A moment bootstrap for the t–J model on the comb at n = 1/3

Spin-½ electrons move on an infinite one-dimensional lattice with sites A and B in each cell, and the operators c are projected so that no site is doubly occupied. Each cell's bonds, with the far end's cell offset in brackets, are of two types:
  α (backbone): A–A(1), with t = 1, J = 0.4
  β (teeth): A–B, with t = 0.7, J = 0.2
Coordination numbers are 3 for A, and 1 for B.

  H = Σ_bonds [−t T_ij + J(S_i·S_j − (1/4) n_i n_j)],

with T_ij = Σ_σ (c†_iσ c_jσ + h.c.), n_i = n_i↑ + n_i↓ and S_i the spin at i. There are n = 1/3 electrons per site, or 2/3 per cell, and e is the ground-state energy per site. Which families of operators raise the lower bound on e most?

Bounds on e are rounded outwards (lower ones down, upper ones up). Gaps and percentages come from the rounded bounds.

For any operators O_a, the matrix ⟨O_a† O_b⟩ is positive semidefinite. The expectation values (moments) of a ground state averaged over the symmetries of H obey this. So the least energy of all symmetric moments that do, and that have the given density, is a lower bound, which a sum of squares certifies. Sites are named by position, so B1 is site B of cell 1. The equations of motion
  [c↑(A1), H] = −[c↑(A0) + c↑(A2)] − 0.7 c↑(B1) − 0.1 [n(A0) + n(A2)] c↑(A1) + 0.2([S(A0) + S(A2)]·σ c(A1))↑ + 0.5 n(A1) [c↑(A0) + c↑(A2)] − (S(A1)·σ [c(A0) + c(A2)])↑ − 0.05 n(B1) c↑(A1) + 0.1(S(B1)·σ c(A1))↑ + 0.35 n(A1) c↑(B1) − 0.7(S(A1)·σ c(B1))↑,
  [c↑(B0), H] = −0.7 c↑(A0) − 0.05 n(A0) c↑(B0) + 0.1(S(A0)·σ c(B0))↑ + 0.35 n(B0) c↑(A0) − 0.7(S(B0)·σ c(A0))↑
suggest which O to try, with σ the Pauli matrices.

Positive density matrices on single bonds, kept throughout, give e ≥ −0.70208. At that optimum the amplitudes g = ⟨c†_i↑ c_j↑⟩ around site A have Σg² = 2 × 0.250² + 0.144² ≈ 0.146, within Pauli's limit ⟨n↑⟩(1 − ⟨n↑⟩) = 0.250 × 0.750 ≈ 0.188. Operators are taken from windows: those of radius 0 to 7, counted in bonds, around the sites A0 A1 hold 2, 6, 10, 14, 18, 22, 26 and 30 sites. Taking as O every c_i and c†_i in the largest window gives −0.60454. That optimum has Σg² = 2 × 0.198² + 0.128² ≈ 0.095. The site is empty, spin up or spin down with probabilities 0.459, 0.2705 and 0.2705, and Cauchy–Schwarz limits Σg² to 0.459 × 0.2705 ≈ 0.124. With windows of radius 0, 1, 2, 3, 5 and 7 this bound is −0.70208, −0.63121, −0.61509, −0.60951, −0.60600 and −0.60454.

Upper bounds come from trial states. Uncorrelated sites, filled at random, have energy −1/120. A Fermi sea with one fixed spin direction on each site (a net spin of 0.17 per site) gives e ≤ −0.44548. Matrix-product states of bond dimension 16, 40 and 100 give e ≤ −0.47924, −0.48087 and −0.48115. A gap is the distance from a lower bound to −0.48115, relative to the energy −1/120 + 0.48115 ≈ 0.47282 gained over the uncorrelated sites.

Each round now tries every remaining family and keeps the best. One-site operators fill the window of radius 5, and the others that of radius 4, which has 17 bonds. Here a pair i, j is a bond; l is two bonds from i; ñ_i = n_i − 2/3. Adjoints and all spin components are included. The 5-site ρ is the density matrix of the sites A0 A1 B1 A2 A3. A ground state also has ⟨[H, O]⟩ = 0, which is tried for number-conserving O of low degree whose equation needs no new moments. Trials above a size limit were skipped. Each entry is the rise of the rounded lower bound, in percent of the distance 0.12339 from −0.60454 to the upper bound, and 0 stands for anything under 0.05.
family | new moments at first | round 1 | round 2 | round 3 | round 4
{n_i, S_i, c†_i c_j} | 216 | 71.6 | 0.6 | 0.8 | not tried
c_i c_j | 46 | 0.3 | 0 | 0 | 0
ñ_i c_j | 159 | 36.9 | 1.9 | 2.0 | not tried
S_i c_j | 231 | 78.5 | kept | kept | kept
S_i S_j | 67 | 0 | 0 | 0 | 0
ñ_i ñ_j | 25 | 0 | 0 | 0 | 0
S_i c_l | 415 | 10.1 | 7.9 | kept | kept
5-site ρ | 510 | 72.0 | 4.9 | 3.6 | kept
⟨[H, O]⟩ = 0 | 0 | no equations | no equations | 0 | 0.1
Most of what {n_i, S_i, c†_i c_j} offered in round 1 is also supplied by S_i c_j. Most of what 5-site ρ offered in round 1 is also supplied by S_i c_j.

In the ladder each row adds to those above it. The last columns are some uncertified means at one optimum. Sums and limits use their unrounded values.
added | moments | largest matrix | seconds for this solve alone | lower bound | gap | T_ij on α | S_i·S_j on α | n_i n_j on α | T_ij on β | S_i·S_j on β | Σg² | its Cauchy–Schwarz limit
bonds only | 8 | 2 | <0.1 | −0.70208 | 47% | 1.000 | 0.000 | 0.000 | 0.577 | 0.000 | 0.146 | 0.125
c_i | 49 | 30 | <0.1 | −0.60454 | 26% | 0.793 | −0.109 | 0.145 | 0.511 | −0.003 | 0.095 | 0.124
S_i c_j | 280 | 64 | 0.3 | −0.50762 | 5.6% | 0.586 | −0.075 | 0.151 | 0.544 | −0.012 | 0.061 | 0.125
S_i c_l | 1001 | 112 | 4 | −0.49792 | 3.5% | 0.577 | −0.080 | 0.165 | 0.524 | −0.014 | 0.059 | 0.125
5-site ρ | 1425 | 112 | 6 | −0.49353 | 2.6% | 0.572 | −0.071 | 0.158 | 0.524 | −0.015 | 0.058 | 0.125
⟨[H, O]⟩ = 0 | 1425 | 112 | 7 | −0.49340 | 2.6% | 0.576 | −0.073 | 0.164 | 0.515 | −0.015 | 0.058 | 0.125
all the others at once | 2259 | 146 | 15 | −0.49086 | 2.1% | 0.564 | −0.075 | 0.178 | 0.522 | −0.016 | 0.057 | 0.125

From the bound −0.49340 after round 4, leaving out c_i costs 0.02085; S_i c_j costs 0.01652; S_i c_l costs 0.00731; 5-site ρ costs 0.00446; ⟨[H, O]⟩ = 0 costs 0.00013.

The gap 0.00971 of the best bound splits among the terms of H by the difference of their uncertified means:
term | coefficient per site | mean in the bound | in the best trial state | part of the gap
T_ij on α bonds | −0.5 | 0.56415 | 0.55094 | 0.0066
S_i·S_j on α bonds | 0.2 | −0.07482 | −0.07273 | 0.0004
n_i n_j on α bonds | −0.05 | 0.17803 | 0.16677 | 0.0006
T_ij on β bonds | −0.35 | 0.52207 | 0.51434 | 0.0027
S_i·S_j on β bonds | 0.1 | −0.01586 | −0.01985 | −0.0004
n_i n_j on β bonds | −0.025 | 0.02403 | 0.03210 | −0.0002

Result: −0.49086 ≤ e ≤ −0.48115, a gap of 2.1%. The best mean-field energy found, −0.44548, is too high by 0.03567 to 0.04538.